Order of two Bloch levels at Γ in a tetragonal lattice with space group P4̄2₁m

A particle in the infinite continuum has H = −∇² + V, with

V = 0.2 C₁ − 0.3 C₂ − 0.3 C₃
C₁ = cos z
C₂ = cos x sin z − cos y sin z
C₃ = sin x sin y sin z

The coordinates are the phases bᵢ·r of the cell's reciprocal basis, so ∇² = ∂x² + ∂y² + 1.5∂z², with energies in units of ħ²b₁²/2m. Reciprocal vectors G = (h, j, l) have integer entries, and |G|² = h² + j² + 1.5l².

At Bloch vector k = (0, 0, 0), sector A is even under (x, y, z) → (−y + π, −x + π, z), and odd under (−x + π, y + π, −z). Sector B is even under (−y, x, −z), and odd under (−y + π, −x + π, z). Bound their lowest levels, E_A and E_B, and Δ = E_B − E_A.

Bounds are rounded outwards (lower ones down, upper ones up). Percentages and bounds on Δ come from the printed numbers.

Term by term V ≥ −(0.2×1 + 0.3×2 + 0.3×1) = −1.1, and subdividing the cell proves V ≥ v = −0.633.

Sector A has symmetrized waves of kinetic energy 1, 1.5, 2, …, of which ten are needed.

function | kinetic energy t | mean square
f₁ = cos x − cos y | 1 | 1
f₂ = sin z | 1.5 | 1/2
f₃ = sin x sin y | 2 | 1/4
f₄ = cos x cos z − cos y cos z | 2.5 | 1/2
f₅ = cos x cos y sin z | 3.5 | 1/8
f₆ = cos 2x sin z + cos 2y sin z | 5.5 | 1/2
f₇ = sin 2z | 6 | 1/2
f₈ = sin 2x sin y sin z − sin x sin 2y sin z | 6.5 | 1/4
f₉ = cos x cos 2z − cos y cos 2z | 7 | 1/2
f₁₀ = sin x sin y cos 2z | 8 | 1/8

C₁f₁ = f₄
C₂f₁ = f₂ − 2 f₅ + (1/2) f₆
C₃f₁ = (1/2) f₈
Vf₁ = −0.3 f₂ + 0.2 f₄ + 0.6 f₅ − 0.15 f₆ − 0.15 f₈
C₁f₂ = (1/2) f₇
C₂f₂ = (1/2) f₁ − (1/2) f₉
C₃f₂ = (1/2) f₃ − (1/2) f₁₀
Vf₂ = −0.15 f₁ − 0.15 f₃ + 0.1 f₇ + 0.15 f₉ + 0.15 f₁₀

So f₁ has energy θ = 1, and squared couplings (after normalization) w₂ = 0.3²/2 = 0.045, w₄ = 0.2²/2 = 0.02, w₅ = 0.6²/8 = 0.045, w₆ = 0.15²/2 = 0.01125 and w₈ = 0.15²/4 = 0.005625. Orthogonal to f₁ and f₂, H ≥ t + v ≥ 2 − 0.633 = 1.367. So E = 0.877 is a lower bound if the Schur complement of H − E on f₁ and f₂ is nonnegative. Each other function lowers that by at most the product of its couplings over t + v − E, which leaves [[a, b], [b, c]], with
a = 0.123 − 0.02/0.99 − 0.045/1.99 − 0.01125/3.99 − 0.005625/4.99 ≥ 0.0762
c = 0.3115 − 0.005625/0.49 − 0.005/4.49 − 0.01125/5.49 − 0.0028125/6.49 ≥ 0.2964
b = −0.15
As a > 0 and ac ≥ b², E_A ≥ 0.877. From above, f₁ + u f₂ has energy (1 − 0.3 u + 0.75 u²)/(1 + 0.5 u²), and u = 0.52 gives E_A ≤ 0.923.

Sector B starts at t = 1, 2.5, 5, …, of which seven are needed.

function | t | mean square
g₁ = cos x + cos y | 1 | 1
g₂ = cos x cos z + cos y cos z | 2.5 | 1/2
g₃ = cos 2x sin z − cos 2y sin z | 5.5 | 1/2
g₄ = sin 2x sin y sin z + sin x sin 2y sin z | 6.5 | 1/4
g₅ = cos x cos 2z + cos y cos 2z | 7 | 1/2
g₆ = cos 2x sin 2z − cos 2y sin 2z | 10 | 1/2
g₇ = sin 2x sin y sin 2z + sin x sin 2y sin 2z | 11 | 1/4

C₁g₁ = g₂
C₂g₁ = (1/2) g₃
C₃g₁ = (1/2) g₄
Vg₁ = 0.2 g₂ − 0.15 g₃ − 0.15 g₄
C₁g₂ = (1/2) g₁ + (1/2) g₅
C₂g₂ = (1/4) g₆
C₃g₂ = (1/4) g₇
Vg₂ = 0.1 g₁ + 0.1 g₅ − 0.075 g₆ − 0.075 g₇

Here θ = 1, and w₂ = 0.2²/2 = 0.02, w₃ = 0.15²/2 = 0.01125 and w₄ = 0.15²/4 = 0.005625. Keeping g₁ and g₂, with E = 0.9827 below 5 − 0.633:
a = 0.0173 − 0.01125/3.8843 − 0.005625/4.8843 ≥ 0.01325
c = 0.75865 − 0.005/5.3843 − 0.0028125/8.3843 − (9/6400)/9.3843 ≥ 0.75723
b = 0.1
As a > 0 and ac ≥ b², E_B ≥ 0.9827. From above, g₁ + u g₂ has energy (1 + 0.2 u + 1.25 u²)/(1 + 0.5 u²), and u = −0.13 gives E_B ≤ 0.9868.

So far 0.0597 ≤ Δ ≤ 0.1098, which already puts A lower. Now let P project on a sector's n functions of least kinetic energy, listed above or not. Ritz's upper bound ignores the rest. Schur's lower bound keeps the couplings to them, but lowers V to −0.633 among them. Aronszajn's lowers W = V + 0.633 ≥ 0 to WP(PWP)⁻¹PW, and also bounds the second level, which Temple's inequality needs.

sector | n | Ritz (upper) | Schur | Aronszajn | Temple | (upper − best lower)/splitting | time
A | 1 | 1.00 | 0.69 | 0.74 | 0.05 | 280% | 4 ms
A | 3 | 0.921 | 0.878 | 0.881 | 0.796 | 43% | 4 ms
A | 7 | 0.8947 | 0.8899 | 0.8901 | 0.8622 | 5.0% | 4 ms
A | 16 | 0.890545 | 0.890518 | 0.890518 | 0.890163 | 0.029% | 4 ms
A | 37 | 0.89052014 | 0.89052004 | 0.89052005 | 0.89051785 | 9.7×10⁻⁵% | 6 ms
B | 1 | 1.000 | 0.973 | 0.974 | 0.959 | 28% | 4 ms
B | 3 | 0.9868 | 0.9827 | 0.9828 | 0.9756 | 4.3% | 4 ms
B | 7 | 0.983291 | 0.983273 | 0.983273 | 0.983189 | 0.019% | 4 ms
B | 16 | 0.98327500 | 0.98327454 | 0.98327454 | 0.98327072 | 0.00050% | 4 ms

Hence 0.09275440 ≤ Δ ≤ 0.09275495, and A is lower. Among all the levels at this k (uncertified), E_A is band 2 and E_B is band 5.

First-order perturbation theory gives Δ = 0, missing the splitting. Second order gives 1 − 0.045/0.5 − 0.02/1.5 − 0.045/2.5 − 0.01125/4.5 − 0.005625/5.5 ≈ 0.875144 for A, which is provably too low, by about 17% of |Δ|. For B it gives 1 − 0.02/1.5 − 0.01125/4.5 − 0.005625/5.5 ≈ 0.983144, which is provably too low, by about 0.14% of |Δ|.

Against E_B ≈ 0.98327456 (from a more precise calculation), at n = 7 the Ritz value, 0.98329090, is 0.00001634 too high and the Schur bound, 0.98327338, is 0.00000118 too low. The omitted part of the state has mean kinetic energy 10 and mean potential −0.01 (uncertified), where the bound assumes −0.633. Giving every omitted function the least of their kinetic energies, 9, makes the Schur bound 0.98326996, which multiplies its error by 3.9. Using the floor −1.1 instead makes the Schur bound 0.98327239, which multiplies its error by 1.8.